Bound states of a waveguide junction with three leads

· A B C · · · · ·
· · D E · F · · ↑
· · G H I J K L M
· N O · P · · · ·
← Q R S T · · · ·
· · · ↓ · · · · ·

A to T are unit squares. Each arrow continues its row or column to infinity. With hard walls, bound the eigenvalues λₙ of −∇² below the continuum.

Bounds are rounded outwards (lower ones down, upper ones up). Gaps and binding energies come from the printed numbers.

The leads are 1 wide, so the continuum's edge is π² = 9.869604. Hersch's method gives each shared border its own number p, and adds p∫ψ² over that border to the energy on one side and −p∫ψ² on the other, which changes nothing in total. Each piece then separates into intervals with these Robin coefficients at their ends (∞ at walls), and λ₁ is at least the lowest piece's level. The table gives each interval's two coefficients and its ground state, with rounded constants and coordinates measured within the piece, and adds up the exact levels, each rounded down.

piece | x ends: ground state | y ends: ground state | level ≥
A | (∞, −2.63): sinh(2.60x) | (∞, ∞): sin(πy) | −6.77 + 9.86 = 3.09
B | (2.63, 0.11): sin(1.22x + 0.44) | (−0.4, ∞): sin(1.26(1−y)) | 1.49 + 1.59 = 3.08
C | (−0.11, ∞): sin(1.50(1−x)) | (−0.69, ∞): sin(0.935(1−y)) | 2.24 + 0.87 = 3.11
D | (∞, −0.05): sin(1.54x) | (0.38, 0.4): cos(0.855y − 0.42) | 2.36 + 0.73 = 3.09
E | (0.05, ∞): sin(1.60(1−x)) | (−0.02, 0.69): cos(0.730y + 0.027) | 2.56 + 0.53 = 3.09
F | (∞, ∞): sin(πx) | (−2.63, ∞): sinh(2.60(1−y)) | 9.86 − 6.77 = 3.09
G | (∞, 0.28): sin(1.73x) | (0.83, −0.38): sin(0.342y + 0.39) | 2.99 + 0.11 = 3.10
H | (−0.28, 1.62): sin(0.778(1−x) + 0.45) | (∞, 0.02): sin(1.58y) | 0.60 + 2.50 = 3.10
I | (−1.62, 1.66): sinh(1.62(1−x) + 2.2) | (2.57, ∞): sin(2.39(1−y)) | −2.62 + 5.72 = 3.10
J | (−1.66, 2.6): sinh(1.63(1−x) + 0.74) | (∞, 2.63): sin(2.40y) | −2.67 + 5.76 = 3.09
K | (−2.6, 2.59): cosh(2.60(1−x) + 3.1) | (∞, ∞): sin(πy) | −6.77 + 9.86 = 3.09
L | (−2.59, 1.75): cosh(2.60(1−x) + 0.82) | (∞, ∞): sin(πy) | −6.74 + 9.86 = 3.12
M | (−1.75, ∞): sinh(1.62(1−x)) | (∞, 2.6): sin(2.40y) | −2.62 + 5.74 = 3.12
N | (∞, −1.03): sinh(0.301x) | (0.4, ∞): sin(1.79(1−y)) | −0.10 + 3.20 = 3.10
O | (1.03, ∞): sin(2.04(1−x)) | (0.1, −0.83): cosh(1.03y + 0.098) | 4.15 − 1.06 = 3.09
P | (∞, ∞): sin(πx) | (0.08, −2.57): cosh(2.60y + 0.031) | 9.86 − 6.75 = 3.11
Q | (2.6, 0.12): sin(1.23x + 0.44) | (∞, −0.4): sin(1.26y) | 1.50 + 1.59 = 3.09
R | (−0.12, 1.57): sin(0.913(1−x) + 0.53) | (∞, −0.1): sin(1.50y) | 0.83 + 2.26 = 3.09
S | (−1.57, 0.72): cosh(1.62(1−x) + 0.48) | (2.6, ∞): sin(2.40(1−y)) | −2.62 + 5.74 = 3.12
T | (−0.72, ∞): sin(0.891(1−x)) | (∞, −0.08): sin(1.52y) | 0.79 + 2.30 = 3.09

The leads at M, Q and S, with p = −2.6, have π² − 2.6² ≥ 3.10. So λ₁ ≥ 3.08.

Cutting off a lead 1.5 widths down with a Robin wall of coefficient κ leaves a tail that costs at least its threshold minus κ². So λₙ is at least the smaller of that and the cut region's n-th level, which finite elements bound by Lehmann–Goerisch. The same functions, with tails that decay at the rate κ, give upper bounds. Binding is the edge minus the upper bound.

n | κ | lower | upper | binding/edge | gap/binding
1 | 2.556 | 3.33002 | 3.33005 | 66.3% | 0.00046%
2 | 2.362 | 4.28735 | 4.28740 | 56.6% | 0.00090%
3 | 1.95 | 6.06617 | 6.06626 | 38.5% | 0.0024%
4 | 1.612 | 7.26858 | 7.26879 | 26.4% | 0.0081%
5 | 1.496 | 7.62892 | 7.62923 | 22.7% | 0.014%
6 | 0.9743 | 8.91983 | 8.92005 | 9.62% | 0.023%
7 | 0.8272 | 9.18493 | 9.18503 | 6.94% | 0.015%
8 | 0.682 | 9.40407 | 9.40419 | 4.72% | 0.026%
9 | 0.224 | 9.81922 | 9.81935 | 0.51% | 0.26%

Neumann cuts at the arrows' tails leave level 10 at or above 10.39, so exactly nine levels lie below the edge. The maps give the trial probabilities in percent (uncertified), with the sign of ψ, or ± where both signs matter.

n = 1, with under 1% in the leads:
<1 10  8  ·  ·  ·  ·  ·
 · 28 28  · <1  ·  ·  ·
 · 12 12  1 <1 <1 <1 <1
<1  1  · <1  ·  ·  ·  ·
<1 <1 <1 <1  ·  ·  ·  ·

n = 2, with 1% in the leads:
 <1  <1  <1   ·   ·   ·   ·   ·
  ·  −1  −1   ·  <1   ·   ·   ·
  ·  +1  <1  <1  <1  <1  <1  <1
+21 +26   ·  <1   ·   ·   ·   ·
+23 +25  +1  <1   ·   ·   ·   ·

n = 3, with under 1% in the leads:
 +1 +22 +14   ·   ·   ·   ·   ·
  ·  ±8  ±7   ·  <1   ·   ·   ·
  · −17 −22  −5  −1  <1  <1  <1
 <1  ±1   ·  −1   ·   ·   ·   ·
 +1  <1  <1  <1   ·   ·   ·   ·

n = 4, with 1% in the leads:
 <1  +1  +1   ·   ·   ·   ·   ·
  ·  ±1  <1   ·  +5   ·   ·   ·
  ·  −4  ±2 +31 +30  +3  <1  <1
 <1  −1   ·  +9   ·   ·   ·   ·
 <1  +1  +6  +4   ·   ·   ·   ·

n = 5, with 12% in the leads:
 <1  <1  <1   ·   ·   ·   ·   ·
  ·  <1  <1   ·  −1   ·   ·   ·
  ·  <1  <1  −3  −7  −1  <1  <1
 −3  ±1   ·  ±2   ·   ·   ·   ·
 −3  +7 +46 +14   ·   ·   ·   ·

n = 6, with 6% in the leads:
 <1  +1  <1   ·   ·   ·   ·   ·
  ·  +2  −4   ·  +4   ·   ·   ·
  · +10  −8  −8 +15  +7  +3  +3
 ±2 +10   ·  −4   ·   ·   ·   ·
−11  ±1  <1  −1   ·   ·   ·   ·

n = 7, with 25% in the leads:
 <1  −2  <1   ·   ·   ·   ·   ·
  ·  <1  +2   ·  <1   ·   ·   ·
  ·  −2  ±1  −1  <1  +2 +17 +36
 ±1  −6   ·  <1   ·   ·   ·   ·
 +5  <1  <1  <1   ·   ·   ·   ·

n = 8, with 14% in the leads:
 −1  −5  −1   ·   ·   ·   ·   ·
  ·  +3  +3   ·  +4   ·   ·   ·
  ·  ±2  ±3 −11 +13  +4  −2  −8
 ±1  −9   ·  −6   ·   ·   ·   ·
 +8  ±1  +1  <1   ·   ·   ·   ·

n = 9, with 24% in the leads:
 −3  −8  +3   ·   ·   ·   ·   ·
  ·  −4 +11   ·  <1   ·   ·   ·
  ·  −8  ±2  <1  <1  <1  <1  <1
 −2  ±2   ·  −5   ·   ·   ·   ·
 −6 +11  ±2  −9   ·   ·   ·   ·